Certified correlations of a spin-(1, ½) Heisenberg strip with two sites and one square per cell

Each cell n ∈ ℤ has spins aₙ and bₙ of lengths 1 and ½ (ħ = 1), and

H = Σₙ [aₙ·bₙ + bₙ·aₙ₊₂ + aₙ·aₙ₊₁].

Bound the mean of O = bₙ·bₙ₊₁, averaged over n, in every ground state, and then other correlations.

Bounds are rounded outwards (lower ones down, upper ones up). Widths come from the printed bounds.

The spectrum of O runs from −0.75 to 0.25. A matrix-product state of bond dimension χ = 48 has energy at most U = −2.5487 per cell. A ground state of H is a trial state for H + tΣₙO, so if that operator's energy is at least L(t), then t⟨O⟩ ≥ L(t) − U.

For t = 2, that operator is the sum of the translates of

K = 0.65 a₂·b₂ + 0.35 a₃·b₃ + 0.35 b₁·a₃ + 0.65 b₂·a₄ + 0.5 a₂·a₃ + 0.5 a₃·a₄ + b₁·b₂ + b₂·b₃.

The lowest sectors of K begin at −2.552 for total spin ½, −3.362 for 3/2 and −2.125 for 5/2. So ⟨O⟩ ≥ (−3.362 + 2.5487)/2 ≥ −0.407.

For t = −1, take

K = 0.25 a₂·b₂ + 0.75 a₃·b₃ + 0.75 b₁·a₃ + 0.25 b₂·a₄ + 0.5 a₂·a₃ + 0.5 a₃·a₄ − 0.5 b₁·b₂ − 0.5 b₂·b₃.

The lowest sectors of K begin at −2.091 for total spin ½, −2.577 for 3/2 and −2.339 for 5/2. So ⟨O⟩ ≤ (−2.577 + 2.5487)/(−1) ≤ 0.029.

Averaged over translations, any state's density matrix on the consecutive sites b₁, a₂, b₂, a₃, b₃, a₄, b₄, a₅, b₅ (written b₁…b₅) has equal marginals on its first and last seven spins. Minimizing the energy over all such matrices, at round values of t picked with hindsight from the optimization below, gives:

t | L(t) | ⟨O⟩
−2 | −2.426 | ≤ −0.061
−1 | −2.427 | ≤ −0.121
−0.5 | −2.506 | ≤ −0.085
1 | −2.927 | ≥ −0.379
2 | −3.286 | ≥ −0.369
5 | −4.492 | ≥ −0.389

With t optimized for each side, and shown rounded, the interval closes as follows. Each row rests on separate certificates, which are not printed. Widths are fractions of the operator's spectral range.

best cluster tried of each length, by L(0) | L(0) | best t (lower, upper) | ⟨O⟩ | width | time
b₁…a₃ | −3.415 | 6.72, −6.74 | −0.711 to 0.211 | 92% | 0.08 s
a₁…a₃ | −2.858 | 2.0, −2.396 | −0.541 to 0.117 | 66% | 0.1 s
b₁…a₄ | −2.700 | 2.9, −1.17 | −0.399 to −0.044 | 36% | 0.1 s
b₁…b₄ | −2.699 | 2.916, −1.247 | −0.398 to −0.058 | 34% | 0.2 s
a₁…b₄ | −2.699 | 2.915, −1.37 | −0.398 to −0.060 | 34% | 0.7 s
b₁…b₅ | −2.622 | 1.7, −0.95 | −0.368 to −0.122 | 25% | 3 s

Without any U, b₁…b₅ allows −0.468 to 0.25; with U = −1.99999 (χ = 1), −0.457 to 0.190; with U = −2.326 (χ = 2), −0.431 to 0.046; with U = −2.486 (χ = 4), −0.396 to −0.064; with U = −2.533 (χ = 8), −0.377 to −0.106.

The same method bounds other means. The last two columns, from the density matrix that gives L(0) and from the trial state, are uncertified.

operator | spectral range | proved on b₁…b₅ | width | at L(0) | trial state
aₙ·bₙ | 1.5 | −0.867 to −0.510 | 24% | −0.709 | −0.671
aₙ·aₙ₊₁ | 3 | −1.349 to −1.071 | 9.3% | −1.232 | −1.207
bₙ·aₙ₊₁ | 1.5 | 0.381 to 0.5 | 7.9% | 0.483 | 0.478
bₙ·bₙ₊₁ | 1 | −0.368 to −0.122 | 25% | −0.262 | −0.235
aₙ·bₙ₊₁ | 1.5 | 0.318 to 0.5 | 12% | 0.456 | 0.406
aₙ·aₙ₊₂ | 3 | 0.697 to 1 | 10% | 0.939 | 0.822
bₙ·bₙ₊₂ | 1 | 0.144 to 0.25 | 11% | 0.226 | 0.210
aₙ·bₙ₊₂ | 1.5 | −0.714 to −0.223 | 33% | −0.504 | −0.358
aₙ·aₙ₊₃ | 3 | −1.363 to −0.471 | 30% | −1.027 | −0.686

These averages over n have consequences. The spins aₙ and bₙ are entangled for at least some n, as −0.51 < −0.5, the limit for separable states. The spins aₙ and aₙ₊₁ are entangled for at least some n, as −1.071 < −1.